The ground-state spin of Cu₉Fe₆ as an elongated triangular cupola

Sites 1…6 are Fe³⁺ (s = 5/2); sites 7…15 are Cu²⁺ (s = 1/2). H = Σ J Sᵢ·Sⱼ over 27 bonds (model values, cm⁻¹):
J = 40 on 1–6, 1–13, 2–3, 2–13, 3–14, 4–5, 4–14, 5–15, 6–15, 7–12, 8–9, 10–11, 13–14, 13–15, 14–15
J = 20 on 1–7, 2–8, 3–9, 4–10, 5–11, 6–12
J = 10 on 1–2, 3–4, 5–6, 7–8, 9–10, 11–12
Without diagonalizing, which total spin from 1/2 to 39/2 has the least energy E(S)? M is the total Sᶻ.

Bounds are rounded outwards (lower ones down, upper ones up) unless marked “about”. Differences and the percentage come from the printed bounds.

Lieb–Mattis fails on the loop 1–2–13–1, with its 3 antiferromagnetic bonds. A best collinear state turns 2, 4, 6, 7, 9, 11, 13 down and frustrates 2–13, 3–14, 5–15, 14–15, for an energy −1455 + 2×160 = −1135 and |M| = 1/2.

S(A) sums the spins on the sites A, and a ⊗ b → c gives the sizes of two spins and of their sum. In a coupled state Sᵢ acts as gᵢS(A) (projection theorem), with g = 1 at first. Joining A to B adds the energy K times the product S(A)·S(B), where K = Σ J gᵢgⱼ over the bonds between them:
  Align S(1,12) to 3: g = 1/6 for s = 1/2 and 5/6 for s = 5/2.
  Align S(2,9) to 3: g = 1/6 for s = 1/2 and 5/6 for s = 5/2.
  Align S(3,8,13) to 7/2: g = 1/7 for s = 1/2 and 5/7 for s = 5/2.
  Align S(4,11,15) to 7/2: g = 1/7 for s = 1/2 and 5/7 for s = 5/2.
  Align S(5,10) to 3: g = 1/6 for s = 1/2 and 5/6 for s = 5/2.
  Align S(6,7) to 3: g = 1/6 for s = 1/2 and 5/6 for s = 5/2.
  S(1,12) with S(6,7), 3 ⊗ 3 → 0: product (0 − 12 − 12)/2 = −12, K = 40×(5/6)×(5/6) + 2×20×(1/6)×(5/6) + 40×(1/6)×(1/6) = 310/9, energy −1240/3.
  S(4,11,15) with S(5,10), 7/2 ⊗ 3 → 1/2: product (0.75 − 15.75 − 12)/2 = −13.5, K = 40×(5/7)×(5/6) + 20×(1/6)×(5/7) + 20×(1/7)×(5/6) + 40×(1/7)×(1/6) + 40×(1/7)×(5/6) = 240/7, energy −3240/7; g scales by (15.75 − 13.5)/0.75 = 3 and −2.
  S(2,9) with S(3,8,13), 3 ⊗ 7/2 → 1/2: product (0.75 − 12 − 15.75)/2 = −13.5, K = 40×(5/7)×(5/6) + 20×(1/7)×(5/6) + 40×(1/7)×(5/6) + 20×(1/6)×(5/7) + 40×(1/7)×(1/6) = 240/7, energy −3240/7; g scales by (12 − 13.5)/0.75 = −2 and 3.
  S(2,3,8,9,13) with S(4,5,10,11,15), 1/2 ⊗ 1/2 → 1: product (2 − 0.75 − 0.75)/2 = 0.25, K = 10×(15/7)×(15/7) + 10×(−1/3)×(−1/3) + 40×(3/7)×(3/7) = 23980/441, energy 5995/441; g scales by 1/2 and 1/2.
  S(2,3,4,5,8,9,10,11,13,15) with S₁₄, 1 ⊗ 1/2 → 1/2: product (0.75 − 2 − 0.75)/2 = −1, K = 2×40×(15/14) + 2×40×(3/14) = 720/7, energy −720/7.
So min E ≤ −1240/3 − 2×3240/7 + 5995/441 − 720/7 < −1428.3, with S = 1/2 carried by S(2,3,4,5,8,9,10,11,13,14,15). A matrix-product state certifies E(1/2) ≤ −1485.1. Any sector with a lower bound above that is out.

Split H − 95M into solvable pieces, whose minima add up to a lower bound. M′ is a piece's own M:
  10 S₇·S₁₂ − 10M′ is least at 1/2 ⊗ 1/2 → 0: 10×(−0.75) − 10×0 = −7.5; likewise S₈·S₉ and S₁₀·S₁₁
  5 S₇·S(8,12) − 15M′ is least at 1/2 ⊗ 1 → 3/2: 5×0.5 − 15×(3/2) = −20; likewise S₈·S(7,9), S₉·S(8,10), S₁₀·S(9,11), S₁₁·S(10,12) and S₁₂·S(7,11)
  10 S₁₃·S(1,2,14,15) is least at 1/2 ⊗ 6 → 11/2: 10×(−3.5) = −35; likewise S₁₄·S(3,4,13,15) and S₁₅·S(5,6,13,14)
  5 S(1,2,13)² − 15M′ is least at spin 1/2: 5×0.75 − 15×(1/2) = −3.75; likewise S(3,4,14)² and S(5,6,15)²
  20 S(1,12)·S(6,7) − 40M′ is least at 3 ⊗ 3 → 1: 20×(−11) − 40×1 = −260; likewise S(2,9)·S(3,8) and S(4,11)·S(5,10)
  20 S(1,15)·S(6,13) − 40M′ is least at 3 ⊗ 3 → 1: 20×(−11) − 40×1 = −260; likewise S(2,14)·S(3,13) and S(4,15)·S(5,14)
Bonds in several pieces get their full J: 2×20 = 40 on 1–6; 20 + 2×10 = 40 on 1–13, 13–14; 2×5 = 10 on 7–8; 20 + 10 + 2×5 = 40 on 7–12 (and bonds equivalent by symmetry). The pieces' fields total 2×40 + 15 = 95 on 1…6, 13, 14, 15; 40 + 3×15 + 10 = 95 on 7…12. Subtract the squares' s(s+1) terms, 273.75. The sum is −3×7.5 − 6×20 − 3×35 − 3×3.75 − 3×260 − 3×260 − 273.75 = −2092.5, so at M = S, E(S) ≥ −2092.5 + 95S. That reaches −1485.1 at S ≈ 6.39, and excludes S ≥ 13/2.

A moment bound minimizes ⟨H⟩ requiring only ⟨O†O⟩ ≥ 0 for spin polynomials O of a given degree (at degree 3, scalars and vectors on connected sites), and that S² acts as S(S+1) in the moments used. Optimality adds two facts about a sector's lowest state: ⟨[H, Sᵢ·Sⱼ×Sₖ]⟩ = 0, and ⟨[O, [H, O]]⟩ ≥ 0 for O = Σ c Sᵢ·Sⱼ. Certified bounds on E(S) (costs are for S = 1/2), with a dash where one wasn't run:
S | multiplets | degree 1 (21 moments, <0.1 s) ≥ | degree 2 (830, 1 s) ≥ | + optimality (830, 2 s) ≥ | + degree 3 (4233, 26 s) ≥ | trial ≤
1/2 | 94,824 | −1940.7 | −1515.8 | −1509.0 | −1493.9 | −1485.1
3/2 | 177,516 | −1922.5 | −1496.9 | −1489.8 | −1474.7 | −1458.7
5/2 | 238,464 | −1892.2 | −1463.5 | – | – | –
7/2 | 272,241 | −1849.7 | −1415.6 | – | – | –
9/2 | 278,190 | −1794.9 | −1353.5 | – | – | –
11/2 | 260,064 | −1727.8 | −1277.2 | – | – | –
13/2 | 224,786 | −1648.3 | −1186.7 | – | – | –
The spins not listed are already excluded.

Degree 1 removes none; degree 2 removes S = 5/2 to 11/2; optimality removes none; degree 3 removes S = 3/2. E(1/2) is enclosed to 8.8 cm⁻¹ (0.59% of 1485.1). So the ground state has S = 1/2, as the collinear state suggests. The lowest level of another spin lies between −1474.7 + 1485.1 = 10.4 and −1458.7 + 1493.9 = 35.2 cm⁻¹ higher. In H − hM, no higher spin crosses before h = 10.4 cm⁻¹, about 11 T at g = 2 (0.9337 cm⁻¹ per tesla).

Uncertified, symmetrized ⟨Sᵢ·Sⱼ⟩ at S = 1/2 in the last relaxation (trial state in brackets), for one bond of each symmetry class: −2.45 (−2.11) on 1–2, −8.10 (−8.11) on 1–6, −1.42 (−1.42) on 1–7, −0.83 (−0.84) on 1–13, −0.12 (−0.11) on 7–8, −0.46 (−0.45) on 7–12, −0.18 (−0.16) on 13–14.